Bounds on the spread of a 12σ hole in cyanogen bromide

Cyanogen bromide, BrCN, is linear, in the order Br–C–N along z. It has Br–C = 1.79 Å and C–N = 1.16 Å. Ĥ is the Coulomb Hamiltonian of 10 electrons (38 more are frozen) in 9 orbitals: 12σ² 4π⁴ 5π⁴ of Hartree–Fock (RHF) in cc-pVDZ, and the 4 virtual combinations closest to the STO-3G space. Its rounded integrals define a finite-basis problem, not the continuum one. Energies are in eV, with totals counted from E(RHF) = −2664.673 Eh. The Fock levels are 12σ −15.72 (83% on N), 4π −15.09 (41% on Br), 5π −12.13 (56% on Br), 13σ 5.90 (51% on Br), 6π 7.86 (51% on C) and 14σ 30.90 (53% on C). Percentages are uncertified weights of orbitals on atoms and, below, of vectors in excitations i → a of the RHF determinant (only the largest are listed).

ψ is the lowest of 1386 ¹A₁ states (in C₂v). An electron is suddenly removed from 12σ. Bound the probability F(t) that the ion is left less than t above ψ, from k Lanczos steps on the normalized hole state. Their diagonal and off-diagonal elements a_k and b_k are fixed by its first 2k energy moments (ψ comes from an untimed, verified diagonalization). Bounds are rounded outwards. Widths are taken from the printed bounds; other table entries, intermediate steps and diagnostics use unrounded values.

The 12σ spin orbital has occupation 0.9927, and its hole spreads over 2212 ²A₁ states with mean a₁ = 16.041, against Koopmans' 15.72. The variance, b₁² = 5.220², is 55% 12σ 5π → 6π, 13% 12σ 4π → 6π and 12% 12σ² → 13σ. By Cantelli, F(8) ≤ 5.220²/(5.220² + 8.041²) ≈ 0.297 and F(32) ≥ 15.959²/(5.220² + 15.959²) ≈ 0.903.

With a₂ = 37.536 and b₂ = 12.239, the orthonormal polynomials at t = 20 are p₁ = 3.959/5.220 = 0.7584 and p₂ = (−17.536×0.7584 − 5.220)/12.239 = −1.5131. So a line at 20 can hold at most 1/(1 + 0.7584² + 1.5131²) ≈ 0.259. It does so when the Lanczos matrix is extended to 3×3 with the diagonal element 20 − 12.239×0.7584/(−1.5131) ≈ 26.1, which gives the rounded weights 0.7197 at 13.7, 0.2588 at 20 and 0.0215 at 46. By the Chebyshev–Markov–Stieltjes inequalities, its weight below t, without and with that line, encloses the true one: F(20) is in [0.719, 0.979]. No gap is needed.

The chain goes on with (a, b) = (53.8, 19.6), (67.8, 25.8), …, and 32 steps take 230 ms. The table bounds F(t), and its last row the most that any cell of a fine partition of the energy axis can hold:
t | k = 1 | k = 2 | k = 4 | k = 8 | k = 16 | k = 32
8 | [0, 0.297] | [0, 0.071] | [0, 0.005] | [0, 0.001] | [0, 0.001] | [0, 0.001]
12 | [0, 0.626] | [0, 0.333] | [0, 0.051] | [0, 0.001] | [0, 0.001] | [0, 0.001]
14 | [0, 0.868] | [0, 0.795] | [0, 0.551] | [0, 0.028] | [0, 0.001] | [0, 0.001]
16 | [0, 1] | [0.116, 0.972] | [0.643, 0.931] | [0.897, 0.906] | [0.903, 0.905] | [0.903, 0.905]
18 | [0.123, 1] | [0.519, 0.976] | [0.839, 0.935] | [0.902, 0.907] | [0.903, 0.905] | [0.903, 0.905]
20 | [0.364, 1] | [0.719, 0.979] | [0.877, 0.940] | [0.903, 0.910] | [0.903, 0.905] | [0.903, 0.905]
24 | [0.699, 1] | [0.855, 0.985] | [0.899, 0.957] | [0.903, 0.944] | [0.905, 0.939] | [0.912, 0.933]
32 | [0.903, 1] | [0.922, 0.997] | [0.928, 0.995] | [0.946, 0.988] | [0.950, 0.980] | [0.951, 0.971]
any one line | ≤ 1 | ≤ 0.97 | ≤ 0.93 | ≤ 0.91 | ≤ 0.91 | ≤ 0.91

Diagonalization (uncertified) finds the main lines 0.90 at 14.52 (86% 12σ hole), 0.021 at 23.47 (87% 12σ 5π → 6π), 0.014 at 25.94 (67% 12σ 4π → 6π) and 0.015 at 32.94 (26% 12σ 4π → 6π). By k = 32, at least 9% of the 12σ hole is provably outside its strongest line.

For each hole, the same bounds on F at a window's two ends bound the weight in it:
hole | occupation | a₁ | b₁ | k | heaviest Ritz line | window | weight in it
12σ | 0.993 | 16.04 | 5.22 | 32 | 0.904 at 14.52 | 13 to 17 | [0.903, 0.905]
4π | 0.985 | 15.51 | 3.17 | 32 | 0.909 at 14.79 | 13 to 17 | [0.908, 0.910]
5π | 0.984 | 12.58 | 3.19 | 32 | 0.956 at 12.01 | 10 to 14 | [0.955, 0.956]